The ground-state spin of Fe₆ as a sulfide-bridged octahedron

All 6 sites are Fe³⁺ (s = 5/2). H = Σ J Sᵢ·Sⱼ over 12 bonds (model values, cm⁻¹):
J = 400 on 1–2, 1–3, 2–3, 4–5, 4–6, 5–6
J = 300 on 1–5, 1–6, 2–4, 2–6, 3–4, 3–5
Without diagonalizing, which total spin from 0 to 15 has the least energy E(S)? M is the total Sᶻ.

Bounds are rounded outwards (lower ones down, upper ones up). Differences and the percentage come from the printed bounds.

Lieb–Mattis fails on the loop 1–2–3–1, with its 3 antiferromagnetic bonds. A best collinear state turns 2, 5 down and frustrates 1–3, 1–6, 3–4, 4–6, for an energy −26250 + 2×8750 = −8750 and |M| = 5. Others tie with it at |M| = 0.

S(A) sums the spins on the sites A, and a ⊗ b → c gives the sizes of two spins and of their sum. In a coupled state Sᵢ acts as gᵢS(A) (projection theorem), with g = 1 at first. Joining A to B adds the energy K times the product S(A)·S(B), where K = Σ J gᵢgⱼ over the bonds between them:
  Align S(1,4) to 5: g = 1/2.
  Align S(2,5) to 5: g = 1/2.
  Align S(3,6) to 5: g = 1/2.
  S(2,5) with S(3,6), 5 ⊗ 5 → 5: product (30 − 30 − 30)/2 = −15, K = 2×400×(1/2)×(1/2) + 2×300×(1/2)×(1/2) = 350, energy −5250; g scales by 1/2 and 1/2.
  S(1,4) with S(2,3,5,6), 5 ⊗ 5 → 0: product (0 − 30 − 30)/2 = −30, K = 4×400×(1/4)×(1/2) + 4×300×(1/4)×(1/2) = 350, energy −10500.
So min E ≤ −5250 − 10500 = −15750, with S = 0. A matrix-product state certifies E(0) ≤ −15781. Any sector with a lower bound above that is out.

Split H − 1050M into solvable pieces, whose minima add up to a lower bound. M′ is a piece's own M:
  125 S(1,2,3)² − 375M′ is least at spin 1/2: 125×0.75 − 375×(1/2) = −93.75; likewise S(4,5,6)²
  75 S(1,2,6)² − 225M′ is least at spin 1/2: 75×0.75 − 225×(1/2) = −56.25; likewise S(1,3,5)², S(1,5,6)², S(2,3,4)², S(2,4,6)² and S(3,4,5)²
Bonds in several pieces get their full J: 250 + 150 = 400 on 1–2; 2×150 = 300 on 1–5 (and bonds equivalent by symmetry). The pieces' fields total 375 + 3×225 = 1050 on every site. Subtract the squares' s(s+1) terms, 18375. The sum is −2×93.75 − 6×56.25 − 18375 = −18900, so at M = S, E(S) ≥ −18900 + 1050S. That reaches −15781 at S ≈ 2.97, and excludes S ≥ 3.

A moment bound minimizes ⟨H⟩ requiring only ⟨O†O⟩ ≥ 0 for spin polynomials O of a given degree (at degree 3, scalars and vectors on connected sites), and that S² acts as S(S+1) in the moments used. Optimality adds two facts about a sector's lowest state: ⟨[H, Sᵢ·Sⱼ×Sₖ]⟩ = 0, and ⟨[O, [H, O]]⟩ ≥ 0 for O = Σ c Sᵢ·Sⱼ. Certified bounds on E(S) (costs are for S = 0), with a dash where one wasn't run:
S | multiplets | degree 1 (3 moments, <0.1 s) ≥ | degree 2 (20, <0.1 s) ≥ | + optimality (20, <0.1 s) ≥ | + degree 3 (91, 2 s) ≥ | trial ≤
0 | 111 | −18376 | −15798 | −15798 | −15782 | −15781
1 | 315 | −18026 | −15448 | −15448 | −15432 | −15431
2 | 475 | −17326 | −14747 | – | – | –
3 | 575 | −16276 | −13696 | – | – | –
The spins not listed are already excluded.

Degree 1 removes none; degree 2 removes S = 1 and 2. E(0) is enclosed to 1 cm⁻¹ (0.0063% of 15781). So the ground state has S = 0. The lowest level of another spin lies between −15432 + 15781 = 349 and −15431 + 15782 = 351 cm⁻¹ higher.

Uncertified, symmetrized ⟨Sᵢ·Sⱼ⟩ at S = 0 in the last relaxation (trial state in brackets), for one bond of each symmetry class: −3.85 (−3.85) on 1–2, −3.64 (−3.64) on 1–5.